Using the spin of an open shell in a 2-RDM bound: 7 electrons in 6 orbitals of MnH(OH)₂⁺ with its Mn–O5 bond stretched to 3.65 Å

MnH(OH)₂⁺, trigonal planar at the metal, with its Mn–O5 bond stretched from 1.77 to 3.65 Å. Bond lengths in Å: Mn–H2 1.67. We keep 7 electrons in 6 delocalized ROHF/def2-SVP orbitals of the quartet, named by their main parts, and freeze the other 36. Filled in the mean field: 1 = d(Mn) − σ(H2–Mn–O5), 2 = d(Mn) + σ(H2–Mn–O5). Half filled: 3 = dxz(Mn), 4 = d′(Mn), 5 = dxy(Mn). Empty: 6 = sd(Mn) + s(H2) − p(O5).

H = Σ h_pq E_pq + ½ Σ (pq|rs)(E_pq E_rs − δ_qr E_ps), where E_pq = a_p†a_q + b_p†b_q, and a and b annihilate up and down electrons. Our bounds are for this finite model, defined by these rounded integrals, with h_pq = h_qp, (pq|rs) = (qp|rs) = (rs|pq) and all others zero. Repulsion integrals under 5 were replaced by their mean field. All energies are in millihartree.
h11 = −4013, h22 = −2533, h33 = −4455, h44 = −4444, h55 = −4477, h66 = −2073, h12 = −440, h13 = 1, h14 = −11, h15 = 1, h16 = −565, h23 = −7, h24 = 171, h25 = −2, h26 = −620, h35 = −15, h36 = 2, h46 = −93
(11|11) = 644, (11|22) = 358, (11|33) = 662, (11|44) = 660, (11|55) = 682, (11|66) = 265, (22|22) = 317, (22|33) = 341, (22|44) = 342, (22|55) = 346, (22|66) = 313, (33|33) = 884, (33|44) = 831, (33|55) = 814, (33|66) = 262, (44|44) = 871, (44|55) = 820, (44|66) = 262, (55|55) = 882, (55|66) = 265, (66|66) = 434
(12|12) = 80, (13|13) = 26, (14|14) = 25, (15|15) = 23, (16|16) = 60, (23|23) = 8, (24|24) = 10, (25|25) = 6, (26|26) = 168, (34|34) = 24, (35|35) = 34, (36|36) = 5, (45|45) = 29, (46|46) = 6
(11|12) = 68, (11|16) = 102, (11|24) = −29, (11|26) = 143, (11|46) = 17, (22|16) = 5, (22|24) = −8, (22|26) = 15, (33|12) = 131, (33|14) = −10, (33|16) = 148, (33|24) = −37, (33|26) = 126, (33|46) = 20, (44|12) = 127, (44|16) = 146, (44|23) = 5, (44|24) = −37, (44|26) = 126, (44|35) = 12, (44|46) = 24, (55|12) = 127, (55|14) = 13, (55|16) = 151, (55|24) = −29, (55|26) = 132, (55|46) = 28, (66|12) = 20, (66|16) = −5, (66|26) = −123, (66|46) = −10
(12|16) = 63, (12|24) = −7, (12|26) = −22, (13|23) = 11, (13|36) = 11, (14|24) = 11, (14|46) = 10, (15|25) = 6, (15|34) = 6, (15|45) = −9, (15|56) = 7, (16|24) = −8, (16|26) = 17, (16|46) = 6, (23|36) = 6, (24|26) = −12, (26|46) = 13, (34|45) = −6

How cheaply can we narrow the window on the energy E of the lowest quartet, and how much comes from its spin alone? The variational 2-RDM (two-electron reduced density matrix) lower bound, or bootstrap, is a semidefinite program. Its unknowns are the one- and two-body moments (expectation values), and it minimizes ⟨H⟩ under conditions that the true state meets. The moments that it finds, the minimizer, need not be those of any state. They can be taken real, and averaged over spin rotations. For an open shell, averaging over rotations makes the program smaller but the bound weaker. We start with the sum rules ⟨N⟩ = 7, ⟨E_pq N⟩ = 7⟨E_pq⟩ and ⟨S²⟩ = 15/4, and with ⟨O†O⟩ ≥ 0 for every O that removes two electrons (the P condition), adds two (Q) or moves one (G). Our plan from the start is to take the state with Sz = S in place of the average over rotations. In the first step we compare that with some cheap conditions, and then we set a target for the gap. At each later step we try further conditions, going on to larger ones, up to a limit, if none gains much. We shortlist them by their results, and from that list keep the cheapest that meets the target, or else the cheapest that gains at least half as much as the best.

For orbital 1, say, α1 = a1†a1, β1 = b1†b1, α1′ = 1 − α1, n1 = E11, m1 = 2 − n1, q1 = n1 − 1, S1 is its spin, and z1, s1 and d1 project on zero, single and double occupation. A configuration lists the number of electrons in each orbital. The upper bound comes from a trial state, here the lowest quartet eigenvector, at −16021.937. Its main configurations, with their weights rounded down, are 221110 44.8%, 211111 27.4%, 201112 20.7%, 121111 2.5%, 111211 1.6%, 111112 1.0%. Numbers are computed in floating point unless they are called proved. Proved bounds are rounded outwards. Unproved energies and gains can be off by 1 in their last digit, as we round them so that they add up. Working uses the printed numbers, an expectation value given without working uses the unrounded moments, and a 0 may be a small number rounded.

Step 1. P, Q and G give −16041.281, which leaves a gap of 19.344. We show a few of the moments, rounded, in units of 10⁻³. We mostly pick ones that differ a lot from the trial state's, or that a test below depends on.
moment | meaning | trial state | minimizer
n6 | electrons in orbital 6 | 770 | 693
m1n6 | holes in orbital 1 times electrons in orbital 6 | 77 | 292
S2·S4 | spin correlation of orbital 2 and d′(Mn) | 49 | 113
S2·S5 | spin correlation of orbital 2 and dxy(Mn) | 44 | 170
S4·S6 | spin correlation of d′(Mn) and orbital 6 | −101 | 35
E21 | an electron from orbital 1 to orbital 2 | −155 | −219
E61 | an electron from orbital 1 to orbital 6 | −69 | −152
Against the trial state, the minimizer changes the terms of H that move no electrons by +73.29. Among the others, it saves most on moving an electron from orbital 1 to orbital 6 (−42.17), then an electron from orbital 1 to orbital 2 (−22.10), then an electron from orbital 2 to orbital 6 (−12.83).

In this step we search separately for inequalities that involve the total spin, and reserve up to two numbered tests for them, even if other kinds of test promise more. To find the other numbered tests, we scan thousands of simple inequalities at the minimizer, and pick a few that it breaks, favouring short ones with a large estimated gain.

(1) While d′(Mn) holds one electron, the other orbitals have spin 1 or 2, to make 3/2 in all. Then S4·S = ½(S² + S4² − (S − S4)²) is 5/4 or −¾. So S4·S ≤ (5/4) s4.
⟨S4·S⟩ = ⟨¾ s4 + S1·S4 + S2·S4 + S3·S4 + S4·S5 + S4·S6⟩ = ¾(851) + 28 + 113 + 171 + 188 + 35 ≈ 1173
⟨(5/4) s4 − S4·S⟩ = (5/4)(851) − 1173 ≈ −109, which is impossible. The trial state gives 48. Mixing in 109/157 ≈ 69% of the trial state would repair it, so alone it can close at most that much of the gap.

(2) Let T = S4 + S5, the spin of d′(Mn) and dxy(Mn), and R = S − T. They must couple to spin 3/2, so T·S = ½(S² + T² − R²) is 0 if T² = 0, and otherwise has these ranges: T² = ¾, −¾ to 5/4; T² = 2, −3/2 to 5/2. So 1 + 2 T² − 2 T·S ≥ 0.
⟨T·R⟩ = ⟨S1·S4 + S2·S4 + S3·S4 + S4·S6 + S1·S5 + S2·S5 + S3·S5 + S5·S6⟩ = 28 + 113 + 171 + 35 + 28 + 170 + 204 + (−55) = 694
With T·S = T² + T·R, ⟨1 + 2 T² − 2 T·S⟩ = ⟨1 − 2 T·R⟩ = 1000 − 2(694) = −388, which is impossible. The trial state gives 247. So alone it can close at most 388/635 ≈ 61% of the gap.

(3) X = m1 + m2 − n6, or 4 less the electrons in orbitals 1, 2 and 6, takes integer values, so X² ≥ X.
⟨X⟩ = ⟨m1 + m2 − n6⟩ = 245 + 772 − 693 = 324
⟨X²⟩ = ⟨m1 + m2 + n6 + 2 z1 + 2 z2 + 2 d6 + 2 m1m2 − 2 m1n6 − 2 m2n6⟩ = 245 + 772 + 693 + 2(34) + 2(243) + 2(220) + 2(121) − 2(292) − 2(1097) = 168
⟨½X(X − 1)⟩ = ½(168) − ½(324) = −78, which is impossible. The trial state gives 2.2.

Erdahl's T1 condition is ⟨O†O + OO†⟩ ≥ 0 for any sum O of products of three annihilators. The three-body terms cancel. T2 is like T1, but for products of a creator followed by two annihilators. Braces limit O to some orbitals. Three sets in braces give the orbitals for each of O's three factors. Doublet or quartet limits O to that spin. We can ask that a few orbitals have a positive reduced density matrix, with only the electron numbers and spins that the other orbitals can complete. Its higher moments are new unknowns, shared with any other condition on those orbitals.
A condition's cost is its number of Lagrange multipliers: one for an equation or inequality, and r(r + 1)/2 for each spin block with r rows, which makes 2034 for P, Q and G. Its least eigenvalue is that of its matrix at the current minimizer, in the moments' units, with a row for each distinct product of operators. Its gain is the rise in the bound when we add it and solve again. A density matrix has a row for each allowed state. Higher moments are chosen to make the least eigenvalue as large as possible, even where kept conditions share them.
Instead of averaging over rotations, we can take the member |ψ⟩ of the multiplet with Sz = S. Its up and down moments are then separate unknowns, the sum rules say that N↑ − 5, N↓ − 2 and S₊ = Σ a_p†b_p annihilate it, and each block has one change in Sz instead of one spin.
To search for good orbitals for a type of condition, we estimate the gains of many choices, solve with up to three of the most promising, and list the best. Other candidates may just take the orbitals of a numbered test. In all we solve with 16 conditions, and list 10.
condition | cost | least eigenvalue | gain
(2) alone | 1 | – | 0.481
(1) alone | 1 | – | 0.283
(1) for every choice of orbitals | 6 | – | 0.607
(2) for every choice of orbitals | 15 | – | 0.529
(3) for every choice of orbitals | 20 | – | 2.871
T1 on {1,2,4,6} | 220 | −120 | 10.368
density matrices of {1,2,5}, {2,3,5}, {2,4,5} and {2,5,6} | 304 | −19 | 2.211
doublet T2 on {1,2,3,4,5,6}†{1,2,6}{1,2,6} | 1485 | −136 | 4.439
T2 on {1,2,3,4,5,6}†{1,2,6}{1,2,6} | 1656 | −136 | 4.439
P, Q and G for Sz = S | 5772 | – | 17.465
Taking Sz = S gains most in this table, but we put a low cap on the others' cost. Adding all of T1 instead would gain 14.858 at a cost of 2695. As planned, we take Sz = S from now on, and the gap falls to 1.879. We set a target of 0.3.

Step 2. The unit is now 10⁻⁴.
moment | meaning | trial state | minimizer
m1 | holes in orbital 1 | 653 | 1261
m1n6 | holes in orbital 1 times electrons in orbital 6 | 770 | 1596
α1 − β1 | spin density of orbital 1 | 508 | 1008
α6 − β6 | spin density of orbital 6 | −1130 | −816
E61 | an electron from orbital 1 to orbital 6 | −685 | −908

(4) X = β1′ + β2′ + α3 + α5 − β6 − 2 takes integer values, so X(X − 1) ≥ 0.
⟨½X(X − 1)⟩ = ⟨3 − 2 β1′ − 2 β2′ − 2 α3 − 2 α5 + 3 β6 + β1′β2′ + β1′α3 + β1′α5 − β1′β6 + β2′α3 + β2′α5 − β2′β6 + α3α5 − α3β6 − α5β6⟩ = 30000 − 2(1134) − 2(4893) − 2(9550) − 2(9727) + 3(4155) + 524 + 987 + 1061 − 855 + 4462 + 4635 − 3750 + 9277 − 4153 − 4154 = −109, which is impossible. The trial state gives 0.6.

(5) This tests the amplitude for moving an electron from orbital 2 to orbital 6 with the T1 operators u = b1a2b6, v = b1a2b2 and w = b1b2a6, writing (u,v) for ⟨u†v + vu†⟩.
(u,u) = ⟨β1α2β6 + β1′α2′β6′⟩ = ⟨β6 + β1′α2′ − β1′β6 − α2′β6⟩ = 4155 + 189 − 855 − 2046 = 1443
(v,v) = ⟨β1α2β2 + β1′α2′β2′⟩ = ⟨1 − β1′ − α2′ − β2′ + β1′α2′ + β1′β2′ + α2′β2′⟩ = 10000 − 1134 − 2271 − 4893 + 189 + 524 + 2118 = 4533
(w,w) = ⟨β1β2α6 + β1′β2′α6′⟩ = ⟨α6 + β1′β2′ − β1′α6 − β2′α6⟩ = 3339 + 524 − 552 − 3093 = 218
(u,v) = ⟨b6†b2 − b6†b2β1′ − b6†b2α2′⟩ = −2777 − 79 − (−155) = −2701
(u,w) = ⟨−a2†b6†b2a6⟩ = 219
(v,w) = ⟨−a6†a2 + a6†a2β1′ + a6†a2β2′⟩ = −2019 + 252 + 1685 = −82
For O = 5u + 3v − 2w, (O,O) = 25(1443) + 9(4533) + 4(218) + 30(−2701) − 20(219) − 12(−82) = −6682, which is impossible. The trial state gives 1172. So alone it can close at most 6682/7854 ≈ 85% of the gap.

T2′ extends T2 by letting each of its two squares add its own single annihilators, on any of the same orbitals, to O. Spin-resolved P, Q and G count only the part of O|ψ⟩ whose spin equals its Sz = M ≥ 0. With O′ = [S₊, O] and O″ = [S₊, O′], its squared norm is ⟨O†O⟩ − ⟨O′†O′⟩/(2M + 2) + ⟨O″†O″⟩/(2(2M + 2)(2M + 3)).
We solve with 13 conditions, and list 11.
condition | cost | least eigenvalue | gain
(4) alone | 1 | – | 0.185
(5) alone | 1 | – | 0.458
density matrix of {1,2,6} | 109 | – | 1.262
T2 on {1,2} | 116 | 74 | 0.000
density matrices of {1,2,3}, {1,2,6}, {1,3,4} and {2,4,6} | 436 | – | 1.382
T1 on {1,2,3,6} | 620 | −210 | 1.222
T2′ on {1,2,4,6}†{2,6}{2,6} | 832 | −121 | 0.344
spin-resolved Q | 906 | 0 | 0.000
spin-resolved P | 906 | −6.6 | 0.003
T2 on {1,2,6}†{2,6}{1,2,6} | 1212 | −154 | 0.575
spin-resolved G | 3960 | −137 | 0.872
We keep the density matrix of {1,2,6}, and the gap falls to 0.617.

Step 3.
moment | meaning | trial state | minimizer
s3 | dxz(Mn) singly occupied | 9995 | 9949
q3q4 | excess electrons in dxz(Mn) times excess electrons in d′(Mn) | 0 | −26
α1 − β1 | spin density of orbital 1 | 508 | 598
α6 − β6 | spin density of orbital 6 | −1130 | −1037
E61 | an electron from orbital 1 to orbital 6 | −685 | −727

(6) This tests the amplitude for moving an electron from orbital 1 to d′(Mn) with the T1 operators u = a3b3b4, v = b1a3b3 and w = a3b3b6.
(u,u) = ⟨α3β3β4 + α3′β3′β4′⟩ = ⟨1 − α3 − β3 − β4 + α3β3 + α3β4 + β3β4⟩ = −6, which is already impossible
(v,v) = ⟨β1α3β3 + β1′α3′β3′⟩ = ⟨β1′ − β1′α3 − β1′β3 + α3β3⟩ = 33
(w,w) = ⟨α3β3β6 + α3′β3′β6′⟩ = ⟨1 − α3 − β3 − β6 + α3β3 + α3β6 + β3β6⟩ = 12
(u,v) = ⟨−b4†b1 + b4†b1α3 + b4†b1β3⟩ = 22
(u,w) = ⟨−b6†b4 + b6†b4α3 + b6†b4β3⟩ = 7
(v,w) = ⟨−b6†b1 + b6†b1α3 + b6†b1β3⟩ = −6
For O = 2u − v − w, (O,O) = 4(−6) + 33 + 12 − 4(22) − 4(7) + 2(−6) = −107, which is impossible. The trial state gives 3.1.

The Brillouin conditions are ⟨[H, E_pq]⟩ = 0, which holds in any eigenstate.
We solve with 14 conditions, and list 11.
condition | cost | least eigenvalue | gain
T1 on {3}{3}{1,4,6} | 12 | −19 | 0.024
Brillouin conditions | 15 | – | 0.052
density matrix of {3,4,5} | 109 | – | 0.015
T2 on {1,2} | 116 | 72 | 0.000
density matrices of {1,2,3}, {1,2,4} and {3,4,5} | 327 | – | 0.022
density matrices of {1,2,3}, {1,2,6}, {1,3,4} and {2,4,6} | 436 | – | 0.120
spin-resolved Q | 906 | 0 | 0.000
spin-resolved P | 906 | 0 | 0.000
T2′ on {3}†{1,2,4}{1,2,6} | 972 | −27 | 0.039
T2 on {3,5}†{1,2}{2,4,6} | 1166 | −23 | 0.029
spin-resolved G | 3960 | −35 | 0.192
We keep the density matrices of {1,2,3}, {1,2,6}, {1,3,4} and {2,4,6}, and the gap falls to 0.497.

Step 4.
moment | meaning | trial state | minimizer
s5 | dxy(Mn) singly occupied | 9996 | 9938
α1 − β1 | spin density of orbital 1 | 508 | 583
α6 − β6 | spin density of orbital 6 | −1130 | −1063
E61 | an electron from orbital 1 to orbital 6 | −685 | −724
E51E34 | electrons from orbital 1 to dxy(Mn) and from d′(Mn) to dxz(Mn) | −2 | −29
Against the trial state, the minimizer changes the terms of H that move no electrons by +2.42. Among the others, it saves most on moving an electron from orbital 1 to orbital 6 (−1.40), then an electron from orbital 1 to orbital 2 (−0.45).

(7) This tests the amplitude for moving two electrons from orbital 1 and d′(Mn) to dxz(Mn) and dxy(Mn) with the T1 operators u = a3b3b5, v = b1a3b4 and w = b1b3a4.
(u,u) = ⟨α3β3β5 + α3′β3′β5′⟩ = ⟨1 − α3 − β3 − β5 + α3β3 + α3β5 + β3β5⟩ = 10000 − 9576 − 455 − 351 + 32 + 344 + 2 = −4, which is already impossible
(v,v) = ⟨β1α3β4 + β1′α3′β4′⟩ = ⟨β1′ − β1′α3 − β1′β4 + α3β4⟩ = 663 − 600 − 278 + 481 = 266
(w,w) = ⟨β1β3α4 + β1′β3′α4′⟩ = ⟨β1′ − β1′β3 − β1′α4 + β3α4⟩ = 663 − 78 − 622 + 442 = 405
(u,v) = ⟨−b3†b5†b4b1⟩ = −10
(u,w) = ⟨−a3†b5†b1a4⟩ = 17
(v,w) = ⟨−a3†b4†b3a4⟩ = 268
For O = 7u + v − w, (O,O) = 49(−4) + 266 + 405 + 14(−10) − 14(17) − 2(268) = −439, which is impossible. The trial state gives 101.

We solve with 12 conditions, and list 9.
condition | cost | least eigenvalue | gain
T1 on {3}{1,3}{4,5} | 78 | −10 | 0.016
density matrix of {3,4,5} | 109 | – | 0.023
T2 on {1,2} | 116 | 69 | 0.000
density matrices of {1,2,4}, {1,2,5}, {1,3,5} and {3,4,5} | 436 | – | 0.032
T1 on {1,2,4,6} | 620 | −29 | 0.468
spin-resolved P | 906 | 0 | 0.000
spin-resolved Q | 906 | 0 | 0.000
T2′ on {3}†{1,2,6}{1,2,4,6} | 1034 | −18 | 0.028
spin-resolved G | 3960 | −23 | 0.149
The last addition has raised the gain of the density matrix of {3,4,5} from 0.015 to 0.023. We keep T1 on {1,2,4,6}, and the gap falls to 0.029.

That meets the target. All three spin-resolved conditions, in place of our additions, would leave 0.912. Leaving out each addition in turn would lose 0.000, 0.003 and 0.468. So the density matrices of {1,2,3}, {1,2,6}, {1,3,4} and {2,4,6}, the costliest that the target can spare, could now be dropped, which would save 436 and leave a gap of 0.032. For comparison, P, Q and G for Sz = S would leave 0.000 with all of T1 at a cost of 8610, or 0.000 with all of T2′ at a cost of 109632.

For the conditions that we kept, the Lagrange multipliers write H as a constant plus terms with nonnegative expectation values (a sum-of-squares certificate, too long to print). Rounding them and the trial state, checking in exact arithmetic and rounding the result outwards proves −16021.966 ≤ E ≤ −16021.937.
Evaluating the certificate in the trial state shows where the remaining gap is, rounded so as to add up: 0.001 in P, 0.012 in Q, 0.008 in G, 0.002 in the density matrices of {1,2,3}, {1,2,6}, {1,3,4} and {2,4,6} and 0.006 in T1 on {1,2,4,6}. The other condition has under 0.001.